Quantum bond vibrations in a C₂₀H₁₄⁻ skeleton with two six-membered rings, one seven-membered ring and one eight-membered ring

In a Su–Schrieffer–Heeger model without Coulomb terms, 21 π electrons in all, each of spin ½, move on 20 carbon atoms, bonded along 1–2–3–4–5–6–7–8–9–10–1, 3–8, 5–20–19–18–17–16–15–6, 7–11–12–13–14–15. The one-electron matrix h has −t on each of the 23 bonds, and each t is the coordinate of its own untruncated oscillator, with the potential (t − 1)²/κ and the quantum ω. In units of an unstrained bond's hopping, κ = 0.8 and ω = 0.1. Enclose the ground energy E, counted from the free oscillators' zero-point energy.

Bounds are rounded outwards (lower ones down, upper ones up), and both terms of a bond's energy are rounded so as to lower it. The tables' gaps come from the printed numbers.

At t = 1, det(x + h) = x²⁰ − 23x¹⁸ + 221x¹⁶ − 1161x¹⁴ − 2x¹³ + 3657x¹² + 26x¹¹ − 7110x¹⁰ − 130x⁹ + 8442x⁸ + 314x⁷ − 5813x⁶ − 378x⁵ + 2061x⁴ + 210x³ − 283x² − 40x + 4. The occupied Hückel levels are −2.501, −2.077, −1.839, −1.645, −1.446, −1.361, −1.171, −0.878, −0.556, −0.069, 0.254, the last singly, which before rounding give −26.833. A Lewis structure that doubles 1–2, 3–4, 5–6, 7–8, 9–10, 11–12, 13–14, 15–16, 17–18, at t = 1.8, gives E ≤ −9·2.8 = −25.2.

At any geometry the electrons' energy is at least −tr|X| + μ, with X = h − μ, and tr|X| ≤ tr(A + XA⁻¹X)/2 for every matrix A > 0. That is quadratic in the t's, so H lies above a set of softened harmonic oscillators. For μ = 0 and a diagonal A, each atom adds −A/2. A bond gains −ct², with c the mean of 1/A on its two atoms, and its ground energy is −c/(1 − κc) + (ω/2)(√(1 − κc) − 1).
A = 2.3, as in McClelland's bound, gives E ≥ −20·1.15 − 23(0.6667 + 0.0097) = −38.5572. Better, take A = 2.2 on the 14 atoms with two bonds and 2.6 on the six atoms with three bonds:
ten bonds of type 2–2: c = 5/11, 1 − κc = 7/11, energy −0.7143 − 0.0102
eight bonds of type 2–3: c = 60/143, 1 − κc = 95/143, energy −0.6316 − 0.0093
five bonds of type 3–3: c = 5/13, 1 − κc = 9/13, energy −0.5556 − 0.0084
So E ≥ −(14·2.2 + 6·2.6)/2 − 10·0.7245 − 8·0.6409 − 5·0.564 = −38.3922.

From above, relaxing the bonds to t = 1 + κp, with p the bond order, moves the levels to −3.59, −3.05, −2.72, −2.46, −2.11, −2.02, −1.70, −1.36, −0.86, −0.21, 0.42, at an elastic cost of 6.490. From the unrounded levels, that determinant gives E ≤ −33.268, and mixing in states with one phonon and one electron–hole pair gives E ≤ −33.361 (30 ms). The tables give upper minus lower bound relative to the upper bound's gain over Hückel, here 6.528. The choice A = |X|, with μ at the Fermi level, makes the inequality exact at one geometry, but here μ lies on the half-filled level, so |X| is singular. The first two rows are worked above, and the last bound is a separate certificate with a full matrix A.
A | E ≥ | gap
a number | −38.5572 | 80%
by number of bonds | −38.3922 | 77%
optimized (20 ms) | −33.897 | 8.2%

The optimized A leaves frequencies of 0.27 to 0.82 times ω. Against the determinant it loses 0.629, 29% of that in the potential's minimum and 71% in zero-point energy, while the phonon admixture gains 0.093. Uncertified:
bonds | relaxed t | mean t in the lower bound
1–2 | 1.60 | 1.58
1–10 | 1.46 | 1.47
2–3 | 1.42 | 1.43
3–4 | 1.46 | 1.44
3–8, 14–15 | 1.42 | 1.41
4–5 | 1.50 | 1.50
5–6 | 1.40 | 1.39
5–20 | 1.36 | 1.35
6–7 | 1.53 | 1.49
6–15 | 1.26 | 1.29
7–8 | 1.38 | 1.37
7–11 | 1.33 | 1.36
8–9, 16–17 | 1.46 | 1.46
9–10 | 1.58 | 1.57
11–12 | 1.64 | 1.60
12–13 | 1.39 | 1.40
13–14, 19–20 | 1.59 | 1.58
15–16 | 1.51 | 1.49
17–18 | 1.54 | 1.53
18–19 | 1.43 | 1.43

one change | range of relaxed t | E ≥, optimized A | E ≤ | gap
ω = 0.03 | as above | −33.566 | −33.298 | 4.1%
ω = 0.3 | as above | −34.699 | −33.512 | 18%
ω = 0.5 | as above | −35.405 | −33.636 | 26%
ω = 1 | as above | −36.982 | −33.877 | 44%
κ = 0.1 | 1.04 to 1.07 | −27.768 | −27.649 | 15%
κ = 0.2 | 1.07 to 1.15 | −28.656 | −28.465 | 12%
κ = 0.3 | 1.11 to 1.22 | −29.535 | −29.280 | 10%
κ = 1.2 | 1.39 to 2.01 | −37.406 | −36.647 | 7.7%
κ = 1.5 | 1.48 to 2.32 | −40.072 | −39.129 | 7.7%